Rydberg blockade on a 12-site fragment of the face-centred cubic lattice, at detuning Δ = 0.5

Among 12 atoms, the blockaded pairs are 1–2, 1–7, 2–7, 2–8, 3–5, 3–9, 4–5, 4–8, 4–9, 4–10, 5–9, 5–11, 6–11, 6–12, 8–9, 8–10, 11–12. No such pair may be doubly excited. In units of half the Rabi frequency, H = −Σ σˣᵢ − Δk on the allowed configurations, where k counts excited atoms and Δ = 0.5. Bound the lowest energy E₀.

Bounds, including those on Hψ/ψ, ⟨k⟩ and the cliques' levels, are rounded outwards (lower ones down, upper ones up). Widths come from the printed bounds.

Keeping the blockade only inside the cliques {1,2,7}, {3,5,9}, {4,8,10}, {6,11,12} enlarges the space, which can only lower the energy. Each clique is then a superatom whose drive grows as √size, with lowest level −(0.5 + √(0.25 + 4×3))/2 = −2, so E₀ ≥ −4×2 = −8.

Off-diagonal elements are ≤ 0, so E₀ ≥ min Hψ/ψ for any ψ > 0 (Barta). The N(k) configurations with k excitations leave at most F(k) atoms free to be excited. Take ψ = 0.67ᵏ. Then Hψ/ψ (last column) is lowest for an excited set that leaves the most free:
k | N | such a set | its free atoms | F | −k/0.67 − 0.5k − 0.67F ≥
0 | 1 | {} | {1…12} | 12 | −8.04
1 | 12 | {1} | {3,4,5,6,8…12} | 9 | −8.03
2 | 49 | {1,3} | {4,6,8,10,11,12} | 6 | −8.01
3 | 80 | {1,3,4} | {6,11,12} | 3 | −7.99
4 | 43 | {1,3,4,6} | {} | 0 | −7.98
So this ψ gives E₀ ≥ −8.04. From above, ψ = 0.65ᵏ weights the rows by N×0.4225ᵏ ≈ 1, 5.07, 8.75, 6.03, 1.37. The unrounded weights give ⟨k⟩ ≥ 2.076, so E₀ ≤ −(0.5 + 2/0.65)⟨k⟩ ≤ −7.42.

Now let ψ be any function of k. Barta gives E₀ ≥ −8.01 if every ratio r(k) = ψ(k+1)/ψ(k) has F(k)r(k) ≤ 8.01 − 0.5k − k/r(k−1). Rounding each down:
  r(0) = 8.01/12 → 0.667
  r(1) = (8.01 − 0.5 − 1/0.667)/9 → 0.667
  r(2) = (8.01 − 1 − 2/0.667)/6 → 0.668
  r(3) = (8.01 − 1.5 − 3/0.668)/3 → 0.672
and finally 8.01 − 2 − 4/0.672 ≈ 0.058 ≥ 0. This is a tridiagonal eigenproblem with squared off-diagonals (k+1)F(k) = 12, 18, 18, 12. Rayleigh's upper bound replaces F(k) by its mean (k+1)N(k+1)/N(k), giving 12, 2²×49/12 ≈ 16.3, 3²×80/49 ≈ 14.7, 4²×43/80 ≈ 8.60.

Barta's and Rayleigh's bounds, each optimized separately, with parameters counted after symmetry and widths relative to the 5.5557 that driving provably gains below −2:
  ψ(k), from the two tridiagonal eigenvalues (4 parameters): [−8.0001, −7.4388], 10%
  a factor per excited atom (5 parameters): [−8.0001, −7.5357], 8.4%
  × a function of k (8 parameters): [−7.9734, −7.5372], 7.9%
  × a factor per free atom (11 parameters): [−7.6554, −7.5545], 1.8%
  × second-neighbour pair factors (16 parameters): [−7.6155, −7.5547], 1.1%
  eigenvector (all 185 configurations): [−7.5558, −7.5557]

Elsewhere ψ(k) gives [−2.59, −2.50] at Δ = −4, [−6.93, −6.44] at Δ = 0, [−12.01, −11.32] at Δ = 2 and [−80.60, −80.42] at Δ = 20. For large Δ the ends approach −4Δ − 12/Δ and −4Δ − 8.60/Δ.